The ground-state spin of Ni₄Cr₄ as an 8-site fragment of the face-centred cubic lattice

Sites 1, 3, 5, 6 are Ni²⁺ (s = 1); sites 2, 4, 7, 8 are Cr³⁺ (s = 3/2). H = Σ J Sᵢ·Sⱼ over 9 bonds (model values, cm⁻¹):
J = 20 on 3–5
J = 10 on 4–7, 4–8, 7–8
J = 8 on 1–2, 1–4, 2–3, 2–5, 6–7
Without diagonalizing, which total spin from 0 to 10 has the least energy E(S)? M is the total Sᶻ.

Bounds are rounded outwards (lower ones down, upper ones up) unless marked “about”. Differences and the percentage come from the printed bounds.

Lieb–Mattis fails on the loop 2–3–5–2, with its 3 antiferromagnetic bonds. A best collinear state turns 2, 3, 4, 6 down and frustrates 2–3, 7–8, for an energy −147.5 + 2×34.5 = −78.5 and |M| = 0. Others tie with it at |M| = 1 and 3.

S(A) sums the spins on the sites A, and a ⊗ b → c gives the sizes of two spins and of their sum. In a coupled state Sᵢ acts as gᵢS(A) (projection theorem), with g = 1 at first. Joining A to B adds the energy K times the product S(A)·S(B), where K = Σ J gᵢgⱼ over the bonds between them:
  Align S(2,4) to 3: g = 1/2.
  S₃ with S₅, 1 ⊗ 1 → 0: product (0 − 2 − 2)/2 = −2, K = 20, energy −40.
  S₁ with S(2,4), 1 ⊗ 3 → 2: product (6 − 2 − 12)/2 = −4, K = 2×8×(1/2) = 8, energy −32; g scales by (2 − 4)/6 = −1/3 and 4/3.
  S(1,2,4) with S₈, 2 ⊗ 3/2 → 3/2: product (3.75 − 6 − 3.75)/2 = −3, K = 10×(2/3) = 20/3, energy −20; g scales by (6 − 3)/3.75 = 4/5 and 1/5.
  S(1,2,4,8) with S₆, 3/2 ⊗ 1 → 5/2: product (8.75 − 3.75 − 2)/2 = 1.5, K = 0, energy 0; g scales by (3.75 + 1.5)/8.75 = 3/5 and 2/5.
  S(1,2,4,6,8) with S₇, 5/2 ⊗ 3/2 → 1: product (2 − 8.75 − 3.75)/2 = −5.25, K = 10×(8/25) + 8×(2/5) + 10×(3/25) = 7.6, energy −39.9.
So min E ≤ −40 − 32 − 20 − 39.9 = −131.9, with S = 1 carried by S(1,2,4,6,7,8). A matrix-product state certifies E(1) ≤ −136.55. Any sector with a lower bound above that is out.

Split H − 24M into solvable pieces, whose minima add up to a lower bound. M′ is a piece's own M:
  8 S₁·S₂ − 12M′ is least at 1 ⊗ 3/2 → 1/2: 8×(−2.5) − 12×(1/2) = −26
  4 S₁·S₄ − 6M′ is least at 1 ⊗ 3/2 → 1/2: 4×(−2.5) − 6×(1/2) = −13
  12 S₃·S₅ − 12M′ is least at 1 ⊗ 1 → 0: 12×(−2) − 12×0 = −24
  6 S₆·S₇ − 6M′ is least at 1 ⊗ 3/2 → 1/2: 6×(−2.5) − 6×(1/2) = −18
  2 S₄·S(1,7) is least at 3/2 ⊗ 5/2 → 1: 2×(−5.25) = −10.5
  2 S₄·S(1,8) − 6M′ is least at 3/2 ⊗ 5/2 → 2: 2×(−3.25) − 6×2 = −18.5
  2 S₇·S(6,8) − 6M′ is least at 3/2 ⊗ 5/2 → 2: 2×(−3.25) − 6×2 = −18.5
  4 S(2,3,5)² − 12M′ is least at spin 1/2: 4×0.75 − 12×(1/2) = −3
  4 S(4,7,8)² − 12M′ is least at spin 1/2: 4×0.75 − 12×(1/2) = −3
Bonds in several pieces get their full J: 4 + 2×2 = 8 on 1–4; 12 + 8 = 20 on 3–5; 8 + 2 = 10 on 4–7, 4–8, 7–8; 6 + 2 = 8 on 6–7. The pieces' fields total 12 + 2×6 = 24 on 1, 4, 7, 8; 2×12 = 24 on 2, 3, 5; 2×6 = 12 on 6. The field missing on single spins costs at most 12×1 = 12. Subtract the squares' s(s+1) terms, 76. The sum is −26 − 13 − 24 − 18 − 10.5 − 18.5 − 18.5 − 3 − 3 − 12 − 76 = −222.5, so at M = S, E(S) ≥ −222.5 + 24S. That reaches −136.55 at S ≈ 3.58, and excludes S ≥ 4.

A moment bound minimizes ⟨H⟩ requiring only ⟨O†O⟩ ≥ 0 for spin polynomials O of a given degree (at degree 3, scalars and vectors on connected sites), and that S² acts as S(S+1) in the moments used. Optimality adds two facts about a sector's lowest state: ⟨[H, Sᵢ·Sⱼ×Sₖ]⟩ = 0, and ⟨[O, [H, O]]⟩ ≥ 0 for O = Σ c Sᵢ·Sⱼ. Certified bounds on E(S) (costs are for S = 1), with a dash where one wasn't run:
S | multiplets | degree 1 (22 moments, <0.1 s) ≥ | degree 2 (296, 0.2 s) ≥ | + optimality (296, 0.3 s) ≥ | + degree 3 (724, 1 s) ≥ | trial ≤
0 | 168 | −163.75 | −139.34 | −139.16 | −135.09 | −134.57
1 | 451 | −167.95 | −139.62 | −139.42 | −136.90 | −136.55
2 | 601 | −164.43 | −135.28 | −135.06 | −133.98 | −133.82
3 | 598 | −154.85 | −124.11 | – | – | –
The spins not listed are already excluded.

Degree 1 removes none; degree 2 removes S = 2 and 3; optimality removes none; degree 3 removes S = 0. E(1) is enclosed to 0.35 cm⁻¹ (0.26% of 136.55). So the ground state has S = 1. The lowest level of another spin lies between −135.09 + 136.55 = 1.46 and −134.57 + 136.9 = 2.33 cm⁻¹ higher. In H − hM, no higher spin crosses before h = −133.98 + 136.55 = 2.57 cm⁻¹, about 2.8 T at g = 2 (0.9337 cm⁻¹ per tesla).

Uncertified mean ⟨Sᶻᵢ⟩ at M = S = 1 in the last relaxation (trial state in brackets): −0.41 (−0.41) on {1}, 0.89 (0.89) on {2}, 0.00 (0.00) on {3,5}, 0.59 (0.62) on {4}, 0.50 (0.52) on {6}, −0.52 (−0.53) on {7}, −0.06 (−0.08) on {8}. Over all sites they add up to M, apart from rounding.